Second-order bounds on the quadrupole moment Θ_xx of 1,8-naphthalimide

1,8-Naphthalimide, C₁₂H₇NO₂, has the SMILES O=C1NC(=O)c2cccc3cccc1c23, whose order numbers its heavy atoms. It is held planar, with these (y, z) in Å and their images under y → −y: O1 (2.27, −2.84), C2 (1.26, −2.16), N3 (0, −2.77), C6 (−1.24, −0.68), C7 (−2.43, 0.02), C8 (−2.44, 1.43), C9 (−1.25, 2.13), C10 (0, 1.45), C15 (0, 0.02). Hydrogens lie on the outer bisectors, with N–H = 1.01 Å and C–H = 1.09 Å. Ĥ is the Coulomb Hamiltonian of 6 of its 16 valence π electrons (96 electrons in all are frozen) in 10 orbitals: π₆² π₇² π₈² of Hartree–Fock (RHF) in 6-31G, and the 7 virtual π combinations closest to the STO-3G space. Its rounded integrals define a finite-basis problem, not the continuum one. Energies are in Eh, with totals counted from E(RHF) = −662.473 Eh. The Fock levels are π₆ −0.415 (16% each on O1 and O5), π₇ −0.350 (21% on C10), π₈ −0.322 (18% each on C14 and C6), π₉ 0.088 (14% each on C11 and C9), π₁₀ 0.179 (31% on C15), π₁₁ 0.193 (12% each on C13 and C7), π₁₂ 0.233 (20% each on C2 and C4), π₁₃ 0.337 (16% each on C2 and C4), π₁₄ 0.359 (17% each on C13 and C7) and π₁₅ 0.489 (18% on C15). Percentages are uncertified weights of orbitals on atoms and, below, of vectors in excitations i → a of the RHF determinant (only the largest are listed).

ψ is the lowest of 2510 ¹A₁ states (in C₂v), and A is the quadrupole moment Θ_xx, ½Σq(3x² − r²) over all charges q, about the centre of nuclear charge (in ea₀²). Operators are projected on these states. Enclose ⟨A⟩ in ψ with a width quadratic in the error of the trial states φ: Ritz vectors in the Hartree–Fock determinant's Krylov spaces. A sharp floor under the second level may be used. Bounds are rounded outwards. Widths are taken from the printed bounds; other table entries, intermediate steps and diagnostics use unrounded values.

As exceptions, shares of the width and ratios quoted in the text come from the printed numbers. The bound s on the sine of φ's angle to ψ is rounded up.

The one-electron matrix of A has the rounded eigenvalues 0.71, 4.04, 5.36, …, 14.32, 14.77, 15.32, and the nuclei and frozen electrons add −58.95. Filling the unrounded ones from either end with 3 pairs gives A₋ = −38.8 ≤ A ≤ A₊ = 29.9. The second ¹A₁ level (87% π₈ → π₉), rounded down, is β = 0.217. A verified Cholesky factorization of Ĥ − β plus a rank-one term proves that only ψ lies below it (this step needs the whole matrix, and is not timed below). Let E and a be the means in φ, r = (Ĥ − E)φ, σ = ‖r‖ and f = (A − a)φ. By Temple and Eckart, the sine of φ's angle to ψ is at most s = σ/√(σ² + (β − E)²).

For x ⊥ φ, subtracting [Ĥ, |x⟩⟨φ| − |φ⟩⟨x|] from A leaves ⟨A⟩ unchanged since ψ is an eigenstate (the hypervirial theorem). In φ, the mean becomes a′ = a − 2⟨r, x⟩ and the spread ρ = ‖f − Kx‖, where K is Ĥ − E projected off φ. Splitting ψ along and across φ then puts ⟨A⟩ between a′ ∓ 2sρ + s²(A∓ − a′ ∓ 2σ‖x‖), and solving Kx ≈ f removes the term linear in s.

Krylov 6 has E = −0.0433 and σ = 0.007027, so s = 0.007027/√(0.007027² + 0.2603²) ≈ 0.0270. It has a = −1.8681, ‖f‖ = 9.209 and ⟨r, f⟩ = −0.00431. On f, K has mean 0.50205 and root mean square 0.51529, so the best multiple is x = (0.50205/0.51529²) f = 1.89 f, with ρ = 9.209×√(1 − (0.50205/0.51529)²) ≈ 2.07. With x minimizing ρ among m vectors f, Kf, …:
m | ms | ρ | ‖x‖ | a′ | 2sρ | lower | upper
0 | – | 9.21 | 0 | −1.8681 | 0.497 | −2.4 | −1.3
1 | 26 | 2.07 | 17.4 | −1.8518 | 0.112 | −2.00 | −1.71
2 | 50 | 0.856 | 19.0 | −1.8477 | 0.0462 | −1.93 | −1.77
4 | 80 | 0.274 | 19.5 | −1.8454 | 0.0148 | −1.888 | −1.807
8 | 120 | 0.0415 | 19.6 | −1.8432 | 0.00224 | −1.873 | −1.817
16 | 190 | 0.000551 | 19.6 | −1.8427 | 2.98×10⁻⁵ | −1.870 | −1.819

At m = 8 the bounds are −1.8432 − 0.00224 − 0.000728×(36.96 + 0.27) and −1.8432 + 0.00224 + 0.000728×(31.74 + 0.27). The two terms in ρ are then 8.0% of the width, against 90% at m = 0. The last x is 24% π₇ → π₁₀, 15% π₆ → π₁₀ and 13% π₈ → π₁₄, and its largest contributions to a′ − a are 0.018 (π₈ → π₉), −0.012 (π₇ → π₁₀) and 0.010 (π₈ → π₁₂).

Diagonalization gives −1.84259, from which these errors are counted. Each row uses the first m within 15% of its best width, and the last column divides its width by 0.0989, the distance from RHF's −1.9415 to the uncertified true −1.8426 (A₋ or A₊ marks a bound no better than that):
φ | dimension | σ | s | error of a | of the last a′ | width at m = 0 | m used | lower | upper | relative width
RHF | 1 | 0.194 | 0.666 | −0.099 | 0.032 | 58 | 2 | −25 | 19 | 440
Krylov 2 | 2 | 0.0746 | 0.282 | −0.10 | 0.0017 | 17 | 4 | −5.3 | 1.2 | 66
Krylov 4 | 4 | 0.0200 | 0.0766 | −0.060 | −0.00078 | 3.3 | 8 | −2.08 | −1.64 | 4.4
Krylov 6 | 6 | 0.00703 | 0.0270 | −0.026 | −0.00011 | 1.1 | 8 | −1.873 | −1.817 | 0.57
Krylov 8 | 8 | 0.00276 | 0.0106 | −0.0073 | −1.0×10⁻⁵ | 0.40 | 16 | −1.8468 | −1.8390 | 0.079
Krylov 12 | 12 | 0.000400 | 0.00154 | 5.6×10⁻⁵ | −7.7×10⁻⁷ | 0.057 | 16 | −1.84269 | −1.84251 | 0.0018

From Krylov 2 to Krylov 12, s falls 180-fold, the plain width 300-fold and the corrected one 36000-fold. The RHF value, −1.941516, is first excluded by Krylov 6, and Krylov 12 proves that correlation in this space raises ⟨A⟩ by 0.09882 to 0.09901 ea₀². ⟨A⟩ is negative, as Krylov 4 is the first to prove. Of the uncertified shift, 0.0989, changes of occupation (chiefly π₆ −0.022, π₇ −0.041, π₈ −0.049, π₉ +0.039 and π₁₀ +0.033) supply 0.0510. The other 0.0479 is off-diagonal, A_pq times the density matrix, with its largest terms from π₇–π₁₀ (2×3.38×(−0.0117) ≈ −0.079), π₈–π₉ (2×1.44×0.0242 ≈ 0.070) and π₆–π₁₃ (2×3.28×0.00838 ≈ 0.055).